The best order of 5 unequal ions on a ring

5 classical particles move on a circle of radius 1: 3 of kind A (charge q = 1), 1 of kind B (charge q = 3) and 1 of kind C (charge q = 6). A pair at chord distance r adds qq′/r. Find the order in the ground state, and enclose its energy E₀.

Bounds, including the cost of other orders, are rounded outwards (lower ones down, upper ones up), and the closest rival's energy down and its slack up. Percentages come from the printed bounds.

Clusters first. Each pair is best off diametrically opposite, which gives AA 3 × 0.5, AB 3 × 1.5, AC 3 × 3, BC 1 × 9. So E₀ ≥ 24. The sum of a triple's three such pair energies has the minimum (certified as below) AAA 1.732 (×1), AAB 3.954 (×3), AAC 7.158 (×3), ABC 14.895 (×3). Each pair lies in 3 triples, and dividing the total by 3 gives E₀ ≥ 26.58. The 5 clusters of 4, divided by 3, give 28.64.

In a fixed cyclic order a pair's angle θ stays between 0 and 2π, and with r = 2 sin(θ/2) its energy has a second derivative of at least (1/8)qq′. Under shifts δ with Σqδ = 0, the pairs' Taylor terms ½ × (1/8)qq′(δ − δ′)² add up to (3/4)Σqδ², as Σq = 12. So trial angles with net torques G (per radian) bound their whole order by E ≥ E_trial − Σ (1/3)G²/q. Take AABAC at 0, 45, 110, 180, 270 degrees. For each later particle, a row gives the distance, the pair energy and the torque on that particle, each calculated from the angles.
A₁ | 0.765, 1.3066, 1.577 | 1.638, 1.8312, 0.641 | 2, 0.5, 0 | 1.414, 4.2426, −2.121
A₂ | 1.075, 2.7917, 2.191 | 1.848, 0.5412, 0.112 | 1.848, 3.2472, −0.673
B₃ | 1.147, 2.6152, 1.867 | 1.97, 9.1388, 0.806
A₄ | 1.414, 4.2426, 2.121
particle | G | slack
A₁ | −0.097 | 0.0031
A₂ | −0.053 | 0.00094
B₃ | 0.159 | 0.0028
A₄ | −0.142 | 0.0067
C₅ | 0.133 | 0.00098
The rows' pair energies sum to 7.8804 + 6.5801 + 11.754 + 4.2426. The minimum for AABAC is therefore in [30.442, 30.458].

trial for AABAC | lower | upper | gap/E₀
equal spacing | 27.4 | 31.5 | 13%
equilibrium rounded to 5° | 30.442 | 30.458 | 0.053%
equilibrium rounded to 1° | 30.45350 | 30.45444 | 0.0031%
equilibrium rounded to 0.1° | 30.454248 | 30.454303 | 0.00018%
Measured from the final upper bound, the cluster bounds leave 21%, 13% and 6.0%.

The closest rival, AAABC, taken at 0, 44, 87, 152, 272, has the torques 0.009, −0.022, −0.011, 0.057, −0.033, so it can't go below its energy less its slack, 30.614 − 0.001 = 30.613. Certifying all 2 orders (up to rotation and reflection) at their equilibria, in interval arithmetic, took under 0.01 s.
rank | order | spacings, each to the nearest degree | E, at least
1 | AABAC | 45, 66, 69, 91, 89 | 30.454292
2 | AAABC | 44, 43, 65, 120, 88 | 30.614
The first equilibrium's energy is at most 30.454293. So 30.454292 ≤ E₀ ≤ 30.454293, and the ground state is AABAC. Any inequivalent order costs at least 0.15 more, about 0.49% of E₀.